Rydberg blockade on a 47-site patch of the kagome lattice, at detuning Δ = 3

47 atoms sit on a triangular grid of spacing 1 (dots are empty):
   .   .   1   .   .   .   .   .
 .   2   3   .   .   .   4   5   .
   .   6   .   7   .   8   .   .
 9  10  11  12  13  14  15   .   .
  16   .  17   .  18   .  19   .
20  21  22  23  24  25  26  27  28
   .  29   .  30   .  31   .  32
 .   .  33  34  35  36  37  38  39
   .   .  40   .  41   .  42   .
 .  43  44   .   .   .  45  46   .
   .   .   .   .   .  47   .   .
A radius of 1.9 blockades 136 pairs. No such pair may be doubly excited. In units of half the Rabi frequency, H = −Σ σˣᵢ − Δk on the allowed configurations, where k counts excited atoms and Δ = 3. Bound the lowest energy E₀.

Bounds, including those on Hψ/ψ, ⟨k⟩ and the cliques' levels, are rounded outwards (lower ones down, upper ones up). Widths come from the printed bounds.

Keeping the blockade only inside the cliques {1,2,3}, {4,5,8}, {6,9,10}, {7,11,12}, {13,17}, {14,15,19}, {16,20,21}, {18,25,26}, {22,30,33}, {23,29,34}, {24,31,35}, {27,28,32}, {36,37,41}, {38,39,42}, {40,43,44}, {45,46,47} enlarges the space, which can only lower the energy. Each clique is then a superatom whose drive grows as √size, with lowest level −(3 + √(9 + 4×3))/2 > −3.792 and −(3 + √(9 + 4×2))/2 > −3.562, so E₀ ≥ −15×3.792 − 3.562 = −60.442. Keeping it inside the larger parts {1…23} and {24…47}, with 5844 and 7913 states, certified diagonalization gives E₀ ≥ −27.364 − 27.594 = −54.958.

Off-diagonal elements are ≤ 0, so E₀ ≥ min Hψ/ψ for any ψ > 0 (Barta). The N(k) configurations with k excitations leave at most F(k) atoms free to be excited. Take ψ = 1.28ᵏ. Then Hψ/ψ (last column) is lowest for an excited set that leaves the most free:
k | N | F | −k/1.28 − 3k − 1.28F ≥
0 | 1 | 47 | −60.16
1 | 47 | 44 | −60.11
2 | 945 | 41 | −60.05
3 | 10,731 | 38 | −59.99
4 | 76,550 | 35 | −59.93
5 | 361,075 | 30 | −57.31
6 | 1,154,568 | 27 | −57.25
7 | 2,525,078 | 23 | −55.91
8 | 3,766,741 | 20 | −55.85
9 | 3,786,398 | 18 | −57.08
10 | 2,515,285 | 15 | −57.02
11 | 1,078,408 | 12 | −56.96
12 | 292,190 | 10 | −58.18
13 | 49,684 | 7 | −58.12
14 | 5389 | 6 | −60.62
15 | 372 | 3 | −60.56
16 | 13 | 0 | −60.5
So this ψ gives E₀ ≥ −60.62. From above, ψ = 6ᵏ weights the rows by N×36ᵏ, mostly k = 13 (3.7%), k = 14 (14.5%), k = 15 (35.9%) and k = 16 (45.2%). The unrounded weights give ⟨k⟩ ≥ 15.212, so E₀ ≤ −(3 + 2/6)⟨k⟩ ≤ −50.70.

Now let ψ be any function of k. Barta gives E₀ ≥ −59.25 if every ratio r(k) = ψ(k+1)/ψ(k) has F(k)r(k) ≤ 59.25 − 3k − k/r(k−1). Rounding each down:
  r(0) = 59.25/47 → 1.26
  r(1) = (59.25 − 3 − 1/1.26)/44 → 1.26
  r(2) = (59.25 − 6 − 2/1.26)/41 → 1.26
  r(3) = (59.25 − 9 − 3/1.26)/38 → 1.259
  then 1.259, 1.342, 1.362, 1.439, 1.484, 1.454, 1.491, 1.572, 1.561, 1.703, 1.504, 1.425
and finally 59.25 − 48 − 16/1.425 ≈ 0.022 ≥ 0. This is a tridiagonal eigenproblem with squared off-diagonals (k+1)F(k) = 47, 88, 123, 152, 175, 180, 189, 184, 180, 180, 165, 144, 130, 98, 90, 48. Rayleigh's upper bound replaces F(k) by its mean (k+1)N(k+1)/N(k), giving 47, 80.4, 102, 114, 118, 115, 107, 95.5, 81.4, 66.4, 51.9, 39.0, 28.7, 21.3, 15.5, 8.95.

Barta's and Rayleigh's bounds, each optimized separately, with parameters counted after symmetry and widths relative to the 2.71 that driving provably gains below −48:
  ψ(k), from the two tridiagonal eigenvalues (16 parameters, 0.1 s): [−59.25, −50.71], 315%
The larger parts do better from below, and narrow that to [−54.958, −50.71], 157%.

Elsewhere ψ(k) gives [−10.11, −8.99] at Δ = −4, [−25.86, −19.94] at Δ = 0, [−45.99, −35.87] at Δ = 2 and [−322.38, −320.44] at Δ = 20. For large Δ the ends approach −16Δ − 48/Δ and −16Δ − 8.95/Δ.